The 4pπ level of NHe⁸⁺ at R = 1.5 bohr

An electron in ℝ³ has H = −½Δ − 7/r_A − 2/r_B in atomic units, with A and B fixed 1.5 apart. In ξ = (r_A+r_B)/1.5 and η = (r_B−r_A)/1.5, 4pπ has axial angular momentum m = 1, 2 nodes in ξ and no node in η. We enclose the 4pπ eigenvalue E.

Bounds are rounded outwards (lower ones down, upper ones up). Gaps and percentages come from the printed numbers, unless stated otherwise.

At R = 0 the level is the 4p state of charge 9, at −81/32. At large R, 4pπ becomes A's n = 4 parabolic state with n₁ = 2, n₂ = 0, at −49/32.

With E = −(8/9)p², 2r_Ar_B(H−E) splits into
X = −∂(ξ²−1)∂ + 1/(ξ²−1) + p²(ξ²−1) − 13.5ξ on ξ > 1 and Y = −∂(1−η²)∂ + 1/(1−η²) + p²(1−η²) − 7.5η on |η| < 1.
Let α be X's third eigenvalue, and β Y's lowest. Both grow with p, and they cancel at the p of 4pπ. So any p and λ with α ≥ λ ≥ −β prove E ≥ −(8/9)p², and the reverse inequalities prove the reverse.

For a lower bound take p = 1.555 and λ = −1.2, and put ν = 13.5/2p = 1350/311 and x = 3.11(ξ−1). Expand in Laguerre functions, f = √x e^(−x/2) Σ cₖLₖ⁽¹⁾(x), whose squared norms go as the binomials C(k+1,1). X is the diagonal 6.22(k+1) − ν(ν−1) − 13.5, plus D†D with D = x d/dx + x/2 − 1039/311, minus 1.555/(x+6.22). D†D is a sum of squares that link neighbouring k. The last term is −1/4 plus more squares, since f²x/(x+6.22) is the minimum of (f−d)² + xd²/6.22 over a second series d with coefficients dₖ. Dropping the squares that reach k ≥ 4 can only lower X + 1.2. It leaves a diagonal tail ≥ 4.04 and this form, exact in the proof and rounded here:
−20.83c₀² − 29.22c₁² − 25.18c₂² − 8.688c₃² + (2.841c₀ + 2c₁)² + 2(1.841c₁ + 3c₂)² + 3(0.8408c₂ + 4c₃)² + 0.25(c₀ − d₀)² + 0.5(c₁ − d₁)² + 0.75(c₂ − d₂)² + (c₃ − d₃)² + 0.08039(d₀ − d₁)² + 0.2412(d₁ − d₂)² + 0.4823(d₂ − d₃)².
Gaussian elimination, here and below on the exact form, gives the pivots 0.330 (d₀), −12.7 (c₀), 0.802 (d₁), −15.8 (c₁), 1.40 (d₂), 2.91 (c₂), 1.29 (d₃), 5.34 (c₃). Each negative one counts an eigenvalue under λ, and with 2 negative pivots, α ≥ −1.2.

On series Σ (2l+1)uₗPₗ⁽¹⁾(η) of associated Legendre functions, Y − 1.2 has the form Σ C(l+1,2)[(2l+1)(l²+l−8.7)uₗ² + 7.5(l+2)(uₗ−uₗ₊₁)² + 2.418025(l+2)(l+3)(uₗ−uₗ₊₂)²/(2l+3)]. Dropping the squares that reach l ≥ 5 leaves a tail ≥ 21.3 and this symmetric 4×4 band matrix:
l | diagonal | to l+1 | to l+2 | pivot
1 | 8.203 | −22.5 | −5.803 | 8.20
2 | 92.73 | −90 | −20.73 | 31.0
3 | 459.4 | −225 | – | 93.6
4 | 1263 | – | – | 314
With no negative pivot, β ≥ 1.2 and E ≥ −(8/9)(1.555)² ≥ −2.150.

For an upper bound keep every square, but set the coefficients with k ≥ 4 or l ≥ 5 to zero, which can only raise α and β. At p = 1.54, λ = −1.4 and ν = 675/154, X + 1.4 gives
−21.02c₀² − 29.72c₁² − 26.10c₂² − 10.15c₃² + (2.883c₀ + 2c₁)² + 2(1.883c₁ + 3c₂)² + 3(0.8831c₂ + 4c₃)² + 4(−0.1169c₃)² + 0.25(c₀ − d₀)² + 0.5(c₁ − d₁)² + 0.75(c₂ − d₂)² + (c₃ − d₃)² + 0.08117(d₀ − d₁)² + 0.2435(d₁ − d₂)² + 0.4870(d₂ − d₃)² + 0.8117d₃²,
with pivots 0.331 (d₀), −12.6 (c₀), 0.805 (d₁), −15.8 (c₁), 1.41 (d₂), 2.52 (c₂), 2.09 (d₃), −5.65 (c₃), so α < −1.4. Y − 1.4 gives Σ C(l+1,2)[(2l+1)(l²+l−8.9)uₗ² + 7.5(l+2)(uₗ−uₗ₊₁)² + 2.3716(l+2)(l+3)(uₗ−uₗ₊₂)²/(2l+3)], which is about −10 at (u₁, u₂, u₃, u₄) = (12, 4, 1, 0). So β < 1.4 and E < −2.108.

Keeping N Laguerre and L Legendre terms, and tuning p, gives these bounds on E. The spreads are the distances between the two bounds on α, and on β, at the true p.
N | L | α spread | β spread | lower | upper | gap/(−E) | time
0 | 0 | – | – | −4.15 | none | – | 6 ms
4 | 2 | 0.001 | 4 | −2.60 | −2.07 | 25% | 8 ms
4 | 4 | 0.001 | 0.1 | −2.136 | −2.125 | 0.52% | 8 ms
4 | 6 | 0.001 | 0.0002 | −2.12649 | −2.12634 | 0.0071% | 7 ms
5 | 8 | 5×10⁻⁵ | 6×10⁻⁸ | −2.1264413 | −2.1264360 | 0.00025% | 8 ms
6 | 8 | 4×10⁻⁶ | 6×10⁻⁸ | −2.12643973 | −2.12643932 | 1.9×10⁻⁵% | 8 ms
8 | 8 | 5×10⁻⁸ | 6×10⁻⁸ | −2.126439582 | −2.126439570 | 5.6×10⁻⁷% | 9 ms
The first row, with no squares, solves 12p + 6.75/p − 45.5625/p² = 19.25. With long cuts but one whole group of squares omitted, the bound is −2.95 without D†D (39% too low), −2.68 without 7.5(1−η) (26% too low), −2.31 without p²(1−η²) (8.6% too low) and −2.1352 without the differences of the dₖ (0.41% too low).

Uncertified, the eigenfunctions of X and Y for 4pπ have ⟨ξ⟩ = 2.576, ⟨ξ²⟩ = 9.047, ⟨η⟩ = 0.540 and ⟨η²⟩ = 0.382. So ⟨1/r_A⟩ = (4/3)(2.576 + 0.540)/(9.047 − 0.382) = 0.479, ⟨1/r_B⟩ = (4/3)(2.576 − 0.540)/(9.047 − 0.382) = 0.313. Their unrounded values give ⟨−½Δ⟩ = 1.86 and, by the virial theorem, dE/dR = 0.18.

Changing B's charge at R = 1.5, cuts that reach a gap of 0.01% before rounding give:
Z_B | p | N | L | E
0 | 1.3 | 5 | 6 | [−1.5313, −1.5312]
0.5 | 1.4 | 5 | 6 | [−1.6743, −1.6742]
1 | 1.4 | 5 | 6 | [−1.8212, −1.8210]
1.5 | 1.5 | 5 | 6 | [−1.9719, −1.9717]
2 | 1.5 | 4 | 6 | [−2.1265, −2.1263]
2.5 | 1.6 | 4 | 6 | [−2.2852, −2.2851]
3 | 1.7 | 4 | 6 | [−2.4481, −2.4480]